Building a superpotential for a Cornell potential with a softened coupling for bottomonium, one function at a time

In the continuum in three dimensions, H = −0.2∇² + V(r), in GeV and GeV⁻¹, for two quarks of mass 5, with V(r) = −0.6(1 − e^(−r))/r + 0.16r. Bound the lowest level E with ℓ = 2 and with ℓ = 4 by factorizing H. Errors are relative to the kinetic energy.

Bounds are rounded outwards (lower ones down, upper ones up). Errors come from the printed numbers, unless stated otherwise.

For ℓ = 2 and any φ(r), let A = d/dr − 3/r + φ. On reduced radial functions H = 0.2A†A + L, where L = V + 0.2(φ′ + 6φ/r − φ²), so E ≥ inf L (Barta), as A†A ≥ 0. If the solution of Au = 0 has a finite norm and energy, it gives the upper bound ⟨L⟩. Maximizing inf L is a convex problem. Of 32 candidate terms, each step adds the one that does best and can be rounded and proved in interval arithmetic, with near ties going to the shorter formula. A few of the others, picked by rank, are compared with it, using unrounded and uncertified optima. The tables give each step's bounds, L at a few radii, and the time to round and prove the lower bound. Errors are measured from the middle of the node count's interval.

1. Alone, √r leaves an error of 4.1%. Using √(0.5 + r) instead would make it 1.6 times as large, and using r e^(−0.2r) instead would make it 1.7 times as large. With φ = 0.75√r, L = −0.6/r + 0.975/√r + 0.0475r + 0.6e^(−r)/r ≥ 0.514, tightest at r ≈ 2.7. Here u = r³ exp(−0.5r^(3/2)).
2. Adding r e^(−0.1r) removes 93% of the error. That gain would be 98% as large with r/√(25 + r²), under 1% with 1/(5 + r) and under 1% with 1/r. With φ = 0.33√r + 0.3237r e^(−0.1r), L = −0.6/r + 0.429/√r + 0.13822r + 0.45318e^(−0.1r) − 0.006474r e^(−0.1r) − 0.0427284r^(3/2) e^(−0.1r) − 0.020956338r²e^(−0.2r) + 0.6e^(−r)/r ≥ 0.5255, tightest at r ≈ 1.8 and 3.3. Here u = r³ exp(−0.22r^(3/2) + 32.37e^(−0.1r) + 3.237r e^(−0.1r)).
3. Adding r/√(25 + r²) removes 68% of the error. That gain would be 42% as large with r e^(−0.25r²), under 1% with a constant and under 1% with 1/r. With φ = 0.06√r + 1.6r e^(−0.1r) − 4.6032r/√(25 + r²), φ′ = 0.03/√r + 0.16(10 − r)e^(−0.1r) − 115.08/(25 + r²)^(3/2) and L ≥ 0.52609, tightest at r ≈ 2.1 and 3.7.

A validated node count gives 0.5263652 < E < 0.5263653, with a kinetic energy near 0.301.
step | lower | error | upper | error | L(1) | L(1.9) | L(2.7) | L(3.6) | L(5) | time
1 | 0.514 | 4.1% | 0.52694 | 0.19% | 0.643 | 0.529 | 0.514 | 0.523 | 0.554 | 9 ms
2 | 0.5255 | 0.29% | 0.526380 | 0.0049% | 0.53632 | 0.52560 | 0.52585 | 0.52567 | 0.5365 | 20 ms
3 | 0.52609 | 0.091% | not found | – | 0.52649 | 0.52611 | 0.52624 | 0.52613 | 0.53140 | 50 ms

Refitting without one term multiplies the final unrounded error by 14 (√r), 3.9 (r e^(−0.1r)) and 3.2 (r/√(25 + r²)). At step 3 the dual optimum (uncertified), the lowest-energy distribution that these terms can't rule out, puts probabilities 0.009, 0.583 and 0.408 at r ≈ 0.752, 2.08 and 3.76. Its ⟨r⟩ ≈ 2.75 and ⟨V⟩ ≈ 0.226 compare with the true 2.75 and 0.225.

For ℓ = 4, L = V + 0.2(φ′ + 10φ/r − φ²).

1. Alone, √r leaves an error of 2.9%. Using √(1 + r) instead would make it 1.7 times as large, and using r e^(−0.2r) instead would make it 2.8 times as large. With φ = 0.7√r, L = −0.6/r + 1.47/√r + 0.062r + 0.6e^(−r)/r ≥ 0.835, tightest at r ≈ 3.8. Here u = r⁵ exp(−7r^(3/2)/15).
2. Adding r/√(100 + r²) removes 96% of the error. That gain would be 99.8% as large with r/(4 + r²). With φ = 0.426√r + 1.481r/√(100 + r²), L = −0.6/r + 0.8946/√r + 0.1237048r + 3.2582/√(100 + r²) − 0.2523624r^(3/2)/√(100 + r²) − 0.4386722r²/(100 + r²) + 0.6e^(−r)/r − 0.2962r²/(100 + r²)^(3/2) ≥ 0.84543, tightest at r ≈ 3.1 and 5.1. Here u = r⁵ exp(−0.284r^(3/2) − 1.481√(100 + r²)).
3. Adding r e^(−0.5r) removes 74% of the error. That gain would be 58% as large with r/(1 + r²). With φ = 0.02√r + 3.2418r/√(100 + r²) + 0.28894r e^(−0.5r), φ′ = 0.01/√r + 324.18/(100 + r²)^(3/2) + 0.14447(2 − r)e^(−0.5r) and L ≥ 0.84576, tightest at r ≈ 3.0 and 4.6.

A validated node count gives 0.845874465 < E < 0.845874466, with a kinetic energy near 0.381.
step | lower | error | upper | error | L(2) | L(2.9) | L(3.8) | L(4.8) | L(7) | time
1 | 0.835 | 2.9% | 0.84638 | 0.13% | 0.904 | 0.848 | 0.835 | 0.845 | 0.904 | 8 ms
2 | 0.84543 | 0.12% | 0.8458782 | 0.00098% | 0.85210 | 0.84555 | 0.84561 | 0.84547 | 0.85021 | 40 ms
3 | 0.84576 | 0.030% | 0.84587522 | 0.00020% | 0.84609 | 0.84577 | 0.84580 | 0.84577 | 0.85155 | 70 ms

At step 3 the dual optimum (uncertified), the lowest-energy distribution that these terms can't rule out, puts probabilities 0.0014, 0.4449 and 0.5537 at r ≈ 0.729, 2.92 and 4.68. Its ⟨r⟩ ≈ 3.89 and ⟨V⟩ ≈ 0.465 compare with the true 3.89 and 0.465.

These factorizations alone put the excitation energy between 0.31938 and 0.31979.